A strict-correlation bound on the ground state of three electrons hopping on 8 sites of a triangular lattice

A finite lattice model has three spin-polarized electrons, at most one per site. Along two unit vectors at 60°, the sites are A (3,0), B (2,1), C (0,2), D (1,2), E (2,2), F (0,3), G (2,3), H (3,3):

      A
     B
  C D E
   F   G H

The gate-screened pair energy 200(1/r − 1/√(r² + 36)) is rounded to w = 167, 83, 68, 45, 37, 27 at squared distances r² = 1, 3, 4, 7, 9, 13. A trap 33r² around E gives the rounded site energies v = A 99, B 33, C 132, D 33, E 0, F 99, G 33, H 99. With n_i counting the particles on site i, the Hamiltonian is Ĥ = T + Σ v_i n_i + W, where W is the total repulsion and T hops with amplitude −t = −15 along the bonds AB, BD, BE, CD, CF, DE, DF, EG, GH. E₀ is its lowest eigenvalue.

Bounds are rounded outwards (lower ones down, upper ones up). Gaps come from the printed numbers.

The pair energies are
    B  C   D   E   F   G   H
A 167 45  68  83  37  45  37
B     83 167 167  68  68  45
C        167  68 167  45  27
D            167 167  83  45
E                 83 167  83
F                     68  37
G                        167

Upper bounds. Without hopping, the best configuration (list of occupied sites) is ADG, with repulsion 68 + 45 + 83 = 196 and site energy 165, so E₀ ≤ 361. A trial vector from diagonalizing 56 states gives E₀ ≤ 321.64, with ⟨n⟩ = A 0.63, B 0.35, C 0.15, D 0.42, E 0.07, F 0.40, G 0.75, H 0.22 (rounding makes them total 2.99). Gaps are relative to the 39.36 that hopping gains.

Lower bounds. For any potential u, Ĥ = (T + Σ (v_i + u_i) n_i) + (W − Σ u_i n_i). The first part describes free fermions, and is at least the sum of its lowest filled levels, which are rounded down here. The second is classical, and is at least its minimum over the 56 configurations.
1. Take u = 0. The filled levels sum to −18.13 + 22.26 + 39.04 = 43.17. The classical minimum is 109, at ACH. So E₀ ≥ 152.17 (gap 431%).
2. Take u = −v, which leaves bare hopping. The filled levels sum to −40.58 − 21.62 − 15.00 = −77.20. The classical minimum is 196 + 165 = 361, at ADG. So E₀ ≥ 283.80 (gap 96%).
3. Take the mean field of the trial occupations, Σ_{j≠i} w_ij ⟨n_j⟩, rounded and shifted: u = (0, 132, 83, 121, 212, 51, 13, 52). The filled levels sum to 42.56 + 95.37 + 126.85 = 264.78. The classical minimum is 178 − 347 = −169, at CEH. So E₀ ≥ 95.78 (gap 574%).
4. Maximize over u, which is Kohn–Sham theory with the strictly correlated functional, and round: u = (13, 88, 5, 84, 128, 17, 54, 0). The filled levels sum to 72.27 + 83.41 + 101.35 = 257.03. The classical minimum is 196 − 151 = 45, at ADG (tied with AEF, BFG, BFH and CEH). So E₀ ≥ 302.03 (gap 50%).

Before u is rounded, mixtures of the free ground states and of the classical minima share one density, A 0.44, B 0.40, C 0.17, D 0.43, E 0.18, F 0.41, G 0.69, H 0.30 (uncertified; rounding makes them total 3.02). The determinant of the filled levels is itself a trial state, with energy at most 337.8. The gap of 19.61 has two sources: the trial vector lies 6.57 above step 4's sum of levels and 13.04 above its classical minimum. Eight of the vector's likeliest configurations are
configuration | repulsion W | Σu | W − Σu above its minimum | probability
ADG | 68 + 45 + 83 = 196 | 151 | 0 | 0.271
BFG | 68 + 68 + 68 = 204 | 159 | 0 | 0.152
AFG | 37 + 45 + 68 = 150 | 84 | 21 | 0.133
ADH | 68 + 37 + 45 = 150 | 97 | 8 | 0.071
ACG | 45 + 45 + 45 = 135 | 72 | 18 | 0.062
BFH | 68 + 45 + 37 = 150 | 105 | 0 | 0.056
BCG | 83 + 68 + 45 = 196 | 147 | 4 | 0.051
BDG | 167 + 68 + 83 = 318 | 226 | 47 | 0.046

Changing the hopping, with u optimized anew and each gap relative to that hopping's gain:
t | E₀ ≥, with u = 0 | E₀ ≥, best u | E₀ ≤ | gap
3 | 171.6 | 354.95 | 359.27 | 250%
10 | 161.5 | 325.67 | 341.26 | 79%
15 | 152.1 | 302.03 | 321.64 | 50%
30 | 103.3 | 228.35 | 253.50 | 23%
100 | −230.2 | −124.66 | −96.35 | 6.2%
300 | −1250.8 | −1146.47 | −1121.26 | 1.7%